The vertical singlet–triplet gap of the indenyl anion, by partitioning

The indenyl anion, C₉H₇⁻, has the SMILES c1ccc2[cH-]ccc2c1, whose order numbers its heavy atoms. It is held planar, with these (y, z) in Å and their images under y → −y: C1 (0.71, −2.12), C3 (−1.42, −0.92), C4 (−0.73, 0.32), C5 (−1.16, 1.67), C6 (0, 2.48). Hydrogens lie on the outer bisectors, with C–H = 1.09 Å. Ĥ is the Coulomb Hamiltonian of 8 of its 10 valence π electrons (54 electrons in all are frozen) in 8 orbitals: π₂² π₃² π₄² π₅² of Hartree–Fock (RHF) in 6-31G, and the 4 virtual π combinations closest to the STO-3G space. Its rounded integrals define a finite-basis problem, not the continuum one. Energies are in mEh, with totals counted from E(RHF) = −344.733 Eh. The Fock levels are π₂ −248 (21% each on C1 and C2), π₃ −183 (25% each on C3 and C9), π₄ −84 (28% on C6), π₅ −48 (31% each on C5 and C7), π₆ 397 (28% each on C3 and C9), π₇ 456 (26% each on C1 and C2), π₈ 567 (32% on C6) and π₉ 661 (22% each on C4 and C8). Percentages are uncertified weights of orbitals on atoms and, below, of vectors in excitations i → a of the RHF determinant (only the largest are listed). The active orbitals are then relaxed to minimize the mean energy of the two states below (CASSCF), and keep their names.

Bound G = E(triplet) − E(singlet) between the lowest states of each spin in these orbitals (labels in C₂v), from growing sets of perturbatively selected configurations. Bounds are rounded outwards. Widths are taken from the printed bounds; other table entries, intermediate steps and diagnostics use unrounded values.

As an exception, the bounds on G come from the printed bounds on the two energies. The Ritz bound U is rounded up.

Each set starts from the heaviest configuration in its spin's lowest state, as found by an untimed diagonalization. The kept configurations give a Ritz bound U, with residual r. Replacing Ĥ's block among the others by anything smaller gives a lower bound, as a small Schur complement. Two choices are a flat floor q, and a scaled diagonal U + κ(D − U), with D each configuration's mean energy. The best q and κ are found from that whole block, and proved by Cholesky factorizations. For small r, the scaled bound is usually about U − e₂/κ, where e₂ = Σr²/(D − U) is the second-order correction.

The singlet (900 ¹A₁ states) starts from RHF's occupations. Its largest second-order terms are 9.92 (π₄ π₅ → π₆ π₇), 4.57 (π₄² → π₆²) and 4.03 (π₅² → π₈²). With a residual norm of 232.50 and q = 117, the flat bound is 59.08 − √(57.92² + 232.50²) ≈ −180.6.
kept | ms | U | ‖r‖ | q | flat bound | e₂ | κ | scaled bound | state that limits κ
1 | 1000 | 1.2 | 233 | 117 | −180.6 | 76.5 | 0.28 | −151.1 | 39% π₄ → π₆
5 | 380 | −14.6 | 211 | 123 | −167.9 | 56.1 | 0.32 | −133.1 | 32% π₄ → π₆
21 | 460 | −39.7 | 167 | 138 | −147.8 | 30.4 | 0.40 | −107.2 | 44% π₄ → π₆
67 | 190 | −67.5 | 89.3 | 247 | −99.2 | 5.99 | 0.54 | −80.1 | 3.8% π₄² π₅² → π₆ π₇² π₈
175 | 230 | −71.4 | 61.5 | 354 | −81.9 | 2.54 | 0.61 | −76.0 | 3.0% π₂² π₅ → π₆ π₈ π₉
405 | 450 | −73.76 | 29.5 | 553 | −75.33 | 0.528 | 0.70 | −74.57 | 3.1% π₂ π₅² → π₈ π₉²
With 175 kept, the scaled bound is 1.7 under the uncertified −74.340, and the flat one 7.6. Plain U − e₂ is no bound: with 5 kept it gives −70.7, above that −74.340.

The triplet (1184 ³B₂ states) starts from π₅ → π₆. Left outside is a state that is 42% π₄ → π₇, too low for a useful κ. With a residual norm of 228.50 and q = 120, the flat bound is 129.18 − √(9.18² + 228.50²) ≈ −99.6.
kept | ms | U | ‖r‖ | q | flat bound | e₂ | κ | scaled bound | state that limits κ
1 | 1400 | 138.4 | 228 | 120 | −99.6 | – | – | – | 42% π₄ → π₇
6 | 1000 | 124.7 | 220 | 132 | −93.3 | 78.6 | 0.04 | −83.7 | 75% π₄ → π₇
24 | 1300 | 98.2 | 189 | 146 | −75.0 | 45.2 | 0.20 | −30.2 | 67% π₄ → π₇
89 | 700 | 66.7 | 119 | 169 | −39.9 | 15.3 | 0.39 | 25.0 | 70% π₄ → π₇
228 | 830 | 54.0 | 77.8 | 551 | 39.7 | 4.82 | 0.58 | 44.5 | 5.2% π₃ π₄² π₅² → π₆² π₇² π₈
533 | 1200 | 49.8 | 42.4 | 719 | 46.7 | 1.19 | 0.69 | 47.8 | 2.7% π₂ π₄² π₅² → π₆² π₇² π₉
With 228 kept, the scaled bound is 3.9 under the uncertified 48.415, and the flat one 8.7. Plain U − e₂ is no bound: with 24 kept it gives 53.0, above that 48.415. Ignoring the signs outside the kept 228, as Gershgorin's discs do, would cut κ from 0.58 to −0.77.

Factorizations show that no other symmetry of either spin in this space falls below its bound. Row by row, with the better lower bound, G lies in [−100.8, 289.5], [−69.1, 257.8], [9.5, 205.4], [92.5, 146.8], [115.9, 130.0] and [121.56, 124.37]. The last is [3.307, 3.385] eV, with a width of 2.3% of the uncertified |G| = 122.8 mEh. In this space the singlet is lower, as row 3 is the first to show.